12 particles with the Coulomb repulsion 1/r in a periodic 3D cell

12 identical classical particles lie in a periodic cell of volume 12, which is the primitive cell of a bcc lattice. They and their images interact by v(r) = 1/r, in a uniform neutralizing background. Enclose e₀, the least value of the energy per particle e.

Bounds, including those on the frustration, are rounded outwards (lower ones down, upper ones up). Gaps come from the printed bounds.

The edges are 2.498, 2.498, 2.498, and the wave exp(2πik·x) with indices (n₁ n₂ n₃) has k² = q/4.16, where q = n₁² + n₂² + n₃² + n₁n₂ + n₁n₃ + n₂n₃. Take Ewald's split v = s + w with s = erfc(√π r)/r, and let a hat denote the Fourier transform. Then e = b + ½ Σ s(r) + ½ Σ m ŵ(k). The first sum is over a particle's partners and images, averaged over particles, and the second over k ≠ 0, with m = |Σ exp(2πik·x)|²/144. The constant is b = [−ŝ(0) − w(0)]/2 = −1.5. Both sums are nonnegative, and a particle's own images give 6.10×10⁻¹⁰, so e₀ ≥ −1.5000.

A Bravais lattice fits if its reciprocal basis has integer indices with determinant ±12. The best found are:
basis | q | first three r (partners) | ½ Σ s | ½ Σ m ŵ | e, at most
(0 2 0) (2 −1 −2) (1 −2 2) | 4, 5, 5 | 0.962 (2), 1.048 (2), 1.147 (2) | 0.033373 | 0.036518 | −1.43010
(0 2 0) (2 0 −2) (1 −2 2) | 4, 4, 5 | 0.962 (2), 1.048 (4), 1.249 (4) | 0.0364 | 0.0413 | −1.4223
(2 −2 0) (2 0 −2) (1 0 2) | 4, 4, 7 | 0.833 (2), 1.178 (2), 1.249 (8) | 0.05302 | 0.05074 | −1.3962
(2 0 −2) (0 2 −2) (1 1 1) | 4, 4, 6 | 0.833 (2), 1.178 (6), 1.442 (12) | 0.0536 | 0.0513 | −1.3951
The best of 304 numerical descents is lower by 0.00011. A particle's nearest partners average 2 at 0.96, 1 at 1.03, 2 at 1.12, 2 at 1.14–1.16 and 4 at 1.23–1.24, and its verified energy gives e₀ ≤ −1.43021.

Following Delsarte and Yudin, move a function g(x) = Σ g_k cos(2πk·x)/12 from the first sum to the second. Both stay nonnegative if g lies below s summed over images and g_k ≥ −ŵ(k), and the bound rises by [g₀ − g(0)]/2. Linear programs find g, and Taylor bounds on boxes prove the inequality. Gaps are relative to the 0.0698 between b and the upper bound. Unused waves have g_k = 0, so their ½ Σ m ŵ is dropped, which is listed for the best trial on the same scale. The relaxed (dual) optimum can give an unused wave an impossible m ≤ −0.002, and the first with k² < 5.5 is named.
q up to | waves | lower bound | gap | dropped | violated | seconds
1 | 12 | −1.4906 | 87% | 52% | m(1 1 −1) = −0.50 | 0.1
3 | 42 | −1.4725 | 61% | 52% | m(3 0 0) = −0.14 | 0.1
5 | 78 | −1.4464 | 23% | 3.2% | m(3 1 −2) = −0.18 | 0.2
10 | 200 | −1.43996 | 14% | 0.11% | m(4 0 −1) = −0.0040 | 0.5
15 | 368 | −1.43993 | 14% | under 0.1% | m(5 −1 −1) = −0.057 | 0.8
20 | 554 | −1.43993 | 14% | under 0.1% | – | 1.1
So −1.43993 ≤ e₀ ≤ −1.43021.

Some waves of the best certificate, with m averaged over those related by symmetry (uncertified; 0 means zero within the solvers' tolerance):
indices | number | q | k | ŵ | ŵ + g_k | m, relaxed | m, trial
(1 0 0) | 12 | 1 | 0.490 | 0.622 | 0.594 | 0 | 1×10⁻⁵
(1 1 −1) | 6 | 2 | 0.693 | 0.146 | 0.108 | 0 | 0.0002
(2 0 −1) | 24 | 3 | 0.849 | 0.0458 | 0.0178 | 0 | 0
(2 0 0) | 12 | 4 | 0.981 | 0.0161 | 0 | 0.10 | 0.17
(2 1 −1) | 24 | 5 | 1.096 | 0.00607 | 0 | 0.24 | 0.25
(3 −1 −1) | 8 | 6 | 1.201 | 0.00238 | 0 | 0.23 | 0
(3 0 −1) | 48 | 7 | 1.297 | 0.000957 | 0 | 0.12 | 0.087
(2 2 −2) | 6 | 8 | 1.387 | 0.000394 | 0.00059 | 0 | 4×10⁻⁵
(3 0 0) | 12 | 9 | 1.471 | 0.000164 | 0 | 0.062 | 0.16
Over all waves, and from unrounded values, the trial's ½ Σ (ŵ + g_k) m is 1% of the gap, and its pairs' s − g is the rest.

The infinite bcc crystal has e = −1.44423. This cell provably frustrates it, by between 0.0043 and 0.015 per particle.